Local-energy lower bounds in the S sector of (K⁻, π⁻, ⁷Li)

Particle 1 is a kaon of mass 3.537, 2 is a pion of mass 1, and 3 is a ⁷Li nucleus of mass 46.81, idealized as nonrelativistic point charges in continuous space. With ħ, e and the pion's mass set to 1,
H = p₁²/7.074 + p₂²/2 + p₃²/93.62 − 3/r₁ − 3/r₂ + 1/r₁₂,
where r₁ and r₂ are measured from particle 3 and p₃ = −p₁ − p₂.
The S sector has L = 0 and even parity. Its continuum starts at E∞ = −14.79832691…, the 1s energy of (K⁻, ⁷Li), whose reduced mass is about 3.289. Bound the bottom E₁ of its spectrum from below without knowing any higher level, with gaps relative to the binding energy B = E∞ − E₁.

Bounds and the final range are rounded outwards (lower ends down, upper ends up). Gaps come from the printed numbers.

Barta's inequality. Take φ = exp(−S), which needn't be normalizable. Writing ψ = φf gives ⟨H⟩ = ∫ |φ|² Σᵢ|∇ᵢf|²/(2mᵢ) + ⟨Hφ/φ⟩, so E₁ is at least the infimum of the local energy Hφ/φ = V + Σᵢ(ΔᵢS − |∇ᵢS|²)/(2mᵢ). The poles of the potential V cancel if S's slope in each distance is exactly that pair's reduced mass times its attraction, here 3.2885171 × 3, (4681/4781) × 3 and −(3537/4537) × 1. That gives S₀ ≈ 9.86555r₁ + 2.93725r₂ − 0.779590r₁₂ and, with θᵢ the angle at particle i,
Hφ/φ ≈ −19.59 + 2.17 cos θ₁ + 2.29 cos θ₂ − 0.62 cos θ₃.
This is least on a straight line, since a stationary triangle would need all three cosines' coefficients to share a strict sign. With particle 1, 2 or 3 in the middle it is −20.09, −20.33 or −14.51, so E₁ ≥ −20.33. Dropping the repulsion and p₃² gives −20.4165, which is worse. From above, 140 Hylleraas terms give E₁ ≤ −16.8818, which sets the scale B ≈ 2.083.

Cubic corrections. Take S = S₀ + P/(ℓ² + r₁² + r₂²) with ℓ = 0.6, where the cubic P leaves those slopes unchanged wherever two particles meet. Hφ/φ is concave in P, so the best P solves a convex problem. Its terms were dropped one at a time, always the one least missed on a sample of triangles. The table admits them in the reverse order, and gives the best bound so far:
term added | E₁ ≥ | gap/B
r₁₂² | −20.33 | 1.7
r₁³ | −20.11 | 1.5
r₂³ | −18.74 | 0.89
r₂(r₁² − r₁₂²) | −18.02 | 0.55
r₁₂³ | −17.99 | 0.53
r₁(r₂² − r₁₂²) | −17.97 | 0.52
[r₁r₂(r₁ + r₂ − r₁₂) + r₁₂(r₁² + r₂²)/2] | −17.622 | 0.36
r₂² | −17.621 | 0.35
r₁² | −17.579 | 0.33
r₁₂(r₁² − r₂²) | −17.577 | 0.33
With all the terms, ℓ = 0.1 gives −17.78, ℓ = 0.3 gives −17.57 and ℓ = 1 gives −17.695.

Certificates. Clearing denominators turns Hφ/φ − E into a polynomial of degree 11, and its Bernstein coefficients are checked to be nonnegative on boxes of size and shape that cover all triangles, however large. With P's coefficients rounded, which can cost a little,
P = 0.42r₁₂² − 2r₁³ − 0.9r₂³ proves E₁ ≥ −18.75;
P = 0.3r₁₂² − 1.2r₁³ − 0.53r₂³ − 0.35r₂(r₁² − r₁₂²) proves E₁ ≥ −18.06;
P = 0.29r₁₂² − 1.6r₁³ − 0.94r₂³ − 0.52r₁₂³ − 0.53r₁(r₂² − r₁₂²) − 0.9r₂(r₁² − r₁₂²) + 0.93[r₁r₂(r₁ + r₂ − r₁₂) + r₁₂(r₁² + r₂²)/2] proves E₁ ≥ −17.636. On a few triangles, the local energy of S₀ compares as follows with that for the last P, whose three parts use the unrounded slopes:
r₁, r₂, r₁₂ | Hφ/φ for S₀ | S's three slopes | V | terms linear in S | quadratic term | Hφ/φ
0.2, 0.4, 0.2 | −20.10 | 9.66, 2.45, −0.318 | −17.50 | 19.01 | −17.91 | −16.40
0.2, 0.4, 0.4 | −17.20 | 9.62, 2.55, −0.112 | −20.000 | 20.140 | −17.195 | −17.055
0.2, 0.4, 0.6 | −14.51 | 9.64, 2.74, −0.129 | −20.833 | 20.500 | −16.722 | −17.055
0.4, 0.2, 0.2 | −20.33 | 8.83, 2.95, −0.371 | −17.50 | 19.50 | −17.12 | −15.12
0.4, 0.6, 0.8 | −15.94 | 9.21, 2.57, 0.00155 | −11.25 | 10.29 | −16.15 | −17.11
0.6, 0.8, 1 | −16.46 | 8.95, 2.56, 0.0400 | −7.75 | 6.90 | −15.67 | −16.52
0.8, 1, 0.2 | −20.10 | 9.09, 2.57, −0.479 | −1.75 | 3.13 | −16.58 | −15.20
1, 0.4, 0.8 | −18.70 | 8.11, 3.29, −0.0842 | −9.25 | 10.55 | −15.82 | −14.52

What holds the cubic bound down at ℓ = 0.6. The dual optimum (uncertified) is a distribution over the triangles where Hφ/φ is least. Each row merges nearby triangles and shows the heaviest:
weight | r₁, r₂, r₁₂
56% | 0.208, 0.580, 0.684
23% | 0.031, 0.386, 0.355 (flat)
11% | infinitely large, as 1.00 : 0.64 : 0.36 (flat)
8% | 0.197, ≈ 0, 0.197 (flat)
2% | infinitely large, as 0.02 : 1.00 : 0.98 (flat)
< 1% | all others

Higher degrees. Take S = S₀ + P/(ℓ² + r₁² + r₂²)ⁿ, with P of degree 2n + 1 and ℓ from a coarse scan:
n | coefficients | ℓ | E₁ ≥ | gap/B | seconds
1 | 10 | 0.3 | −17.57 | 0.33 | 1
2 | 40 | 0.3 | −16.9567 | 0.036 | 8
3 | 98 | 0.3 | −16.8959 | 0.0068 | 50
So −16.8959 ≤ E₁ ≤ −16.8818. The binding energy lies between 2.0834 and 2.0976.